Moment hierarchy for the spin-5/2 Heisenberg model on the anisotropic honeycomb lattice, J = (1, 0.5)

Spins 5/2 sit on the infinite anisotropic honeycomb lattice. Its 2D cell has two sites (A1, A2), and A2(−1,0) is A2 shifted by (−1,0) cells. Each cell's three bonds form two symmetry classes:
class 1, J₁ = 1: A1–A2, A1–A2(−1,0) (making chains)
class 2, J₂ = 0.5: A1–A2(0,−1) (making dimers)
H = Σ J Sᵢ·Sⱼ counts each bond once, with ħ = 1. Bound the ground-state energy per site, e.

Bounds and proved ranges are rounded outwards (lower ends down, upper ends up), and a tiny safety margin can shift even round values. Gaps and percentages come from the printed numbers.

Let c₁, c₂ be the means of ⟨S·S⟩ over each class. Then e = c₁ + 0.25 c₂. Squares give a first bound. Their four-spin terms cancel by S×S = iS, and an unbonded pair is given its extreme S·S.
Let S be A1's spin, and L₁ the sum over A2, A2(−1,0) and L₂ the spin of A2(0,−1). For U = −7.1 S − 2.5 L₁ − 1.2 L₂ + iS×(L₁ + 0.5 L₂) and V = 17.8 + S·(L₁ + 0.5 L₂),
  0 ≤ U†·U + V² = 757.9275 + 79.3 S·L₁ + 40.49 S·L₂ + 15L₁² + 14.75 L₁·L₂ + 3.6275 L₂².
On average S·L₁ = 2c₁, S·L₂ = c₂, L₁² ≤ 30, L₁·L₂ ≤ 12.5 and L₂² = 8.75, so 158.6 c₁ + 40.49 c₂ ≥ −1424.043125.
Multiplying by 0.006174 gives e ≥ −8.79205 + R, with the remainder R = 0.02081 c₁ + 0.00002 c₂ (rounded away from zero). Since c₁ ≥ −35/4 and c₂ ≥ −35/4, R ≥ −0.18227. So e ≥ −8.9744.

Any state bounds e from above. These repeat a unit along the given cell vectors, perhaps with commuting or disjoint gates on top, so that interval arithmetic can evaluate them on the infinite lattice.
optimized unit | repeated by | e ≤
two unentangled spins | (1,0) (0,1) | −7.8125 + 10⁻⁶
two spins with 3 commuting gates exp(−iθSᶻSᶻ), one a bond, in local axes | (1,0) (0,1) | −8.3970
two 6-site clusters | (2,−2) (1,2) | −8.3119
one 6-site cluster joined by two 2-site gates | (1,2) (1,−1) | −8.4529

The matrix ⟨P†Q⟩ over any list of operators is positive semidefinite in every state. A ground state averaged over symmetries keeps its energy, so entries can be equated under translations and 4 point operations, and many vanish or coincide by spin symmetries and time reversal. Optimizing over the remaining entries, or moments, is a semidefinite program, whose dual certificate is verified in interval arithmetic. The list is centred on A1, with 1 included, and reach is the sum of an operator's sites' distances from the centre, in bonds. For example, with A1, A2, A2(0,−1) as sites 0 to 2, the matrix's real part, summed over components, includes
P \ Q | S₀ | S₁ | S₂ | iS₀×S₁ | iS₀×S₂
S₀ | 35/4 | c₁ | c₂ | −c₁ | −c₂
S₁ | c₁ | 35/4 | ⟨S₁·S₂⟩ | c₁ | 0
S₂ | c₂ | ⟨S₁·S₂⟩ | 35/4 | 0 | c₂
iS₀×S₁ | −c₁ | c₁ | 0 | 1225/16 − c₁ − ⟨(S₀·S₁)²⟩ | (35/4)⟨S₁·S₂⟩ − Re⟨(S₀·S₁)(S₀·S₂)⟩
iS₀×S₂ | −c₂ | 0 | c₂ | (35/4)⟨S₁·S₂⟩ − Re⟨(S₀·S₁)(S₀·S₂)⟩ | 1225/16 − c₂ − ⟨(S₀·S₂)²⟩

rung | operators added (how many) | moments | e ≥ | relative gap to −8.4529 | uncertified c₁, c₂ | seconds
1 | Sᵢ to reach 1 (4) | 4 | −10.9376 | 29% | −8.75, −8.75 | <0.1
2 | Sᵢ to reach 7 (85) | 124 | −10.9376 | 29% | −8.75, −8.75 | <0.1
3 | Sᵢ·Sⱼ on bonds to reach 9 (57) | 230 | −10.9376 | 29% | −8.75, −8.75 | <0.1
4 | Sᵢ×Sⱼ on bonds to reach 7 (36) | 356 | −8.6314 | 2.1% | −7.06, −6.27 | 0.2
5 | rank-2 SᵢSⱼ on bonds to reach 7 (36) | 356 | −8.6314 | 2.1% | −7.06, −6.27 | 0.2
6 | products of spins two steps apart to reach 4 (81) | 919 | −8.6045 | 1.8% | −7.04, −6.25 | 0.8
7 | three-spin products to reach 3 (36) | 1391 | −8.5828 | 1.5% | −7.02, −6.23 | 2
8 | Sᵢ to reach 8 (109); Sᵢ·Sⱼ on bonds to reach 15 (144); Sᵢ×Sⱼ on bonds to reach 15 (144); rank-2 SᵢSⱼ on bonds to reach 15 (144); products of spins two steps apart to reach 10 (405); three-spin products to reach 8 (132) | 5722 | −8.5697 | 1.4% | −7.02, −6.22 | 99
Rank 2 is the symmetric traceless part of the tensor product, and pairs two steps apart get all three products. Three-spin products live on connected triples, as Sᵢ(Sⱼ·Sₖ) and Sᵢ·(Sⱼ×Sₖ). The levels of a two-arm star require 2c₁ ≥ −15, but rungs 1, 2 and 3 have −17.50, −17.50 and −17.50. Rung 4 has −14.12.

Starting from rung 7's −8.5828, each group of operators is either dropped or extended by one shell, and the extensions' gains were used to choose rung 8:
operators | e ≥ if dropped | next reach (how many) | moments | e ≥ if extended
Sᵢ | −8.6514 | 8 (109) | 1549 | −8.5794
Sᵢ·Sⱼ on bonds | −8.5914 | 11 (81) | 1490 | −8.5828
Sᵢ×Sⱼ on bonds | −8.6296 | 9 (57) | 1556 | −8.5785
rank-2 SᵢSⱼ on bonds | −8.5828 | 9 (57) | 1556 | −8.5828
products of spins two steps apart | −8.5968 | 6 (162) | 1793 | −8.5812
three-spin products | −8.6045 | 5 (48) | 1549 | −8.5823
Dropping Sᵢ costs most, 0.0686 or 53% of that rung's gap. Of the extensions that were run, that of Sᵢ×Sⱼ on bonds gains most, 0.0043 or 3.3% of that rung's gap.

Rung 8 raises the −8.9744 worked out above to −8.5697, with a separate certificate that isn't printed. So −8.5697 ≤ e ≤ −8.4529, which is 0.6404 to 0.7572 below the unentangled state's −7.8125. Quantum Monte Carlo on 968 sites at temperature 1/20 gives an uncertified −8.5438 ± 0.0017, 22% of the way from the lower bound to the upper. Minimizing and maximizing a mean under rung 7 and e ≤ −8.4529 bounds it too.
symmetry-averaged mean | rung 8, uncertified | best trial state | proved range
c₁ | −7.015 | −7.012 | −7.185 to −6.697
c₂ | −6.218 | −5.764 | −7.022 to −5.074
S·S on A1–A1(1,0) (2 steps) | 5.845 | not run | 5.138 to 6.179
S·S on A1–A1(0,1) (2 steps) | 5.629 | not run | 4.655 to 6.105
S·S on A1–A2(1,−1) (3 steps) | −5.579 | not run | −6.352 to −4.464
S·S on A1–A2(−1,1) (3 steps) | −5.575 | not run | −6.561 to −4.097
S·S on A1–A1(1,1) (4 steps) | 5.405 | not run | not run

At other values of the spin S, rung 7 and a state with commuting gates, its repeating unit and angles chosen afresh for each row, give these bounds, beside the rung's uncertified means, all divided by S²:
S | e/S² ≥ | e/S² ≤ | relative gap | c₁ | c₂ | S·S on A1–A1(1,0)
1/2 | −1.9615 | −1.7932 | 9.4% | −1.73 | −0.91 | 0.79
1 | −1.5840 | −1.4970 | 5.8% | −1.34 | −0.96 | 0.85
3/2 | −1.4633 | −1.4097 | 3.8% | −1.22 | −0.99 | 0.90
2 | −1.4063 | −1.3680 | 2.8% | −1.16 | −0.99 | 0.92
3 | −1.3518 | −1.3274 | 1.8% | −1.10 | −1.00 | 0.95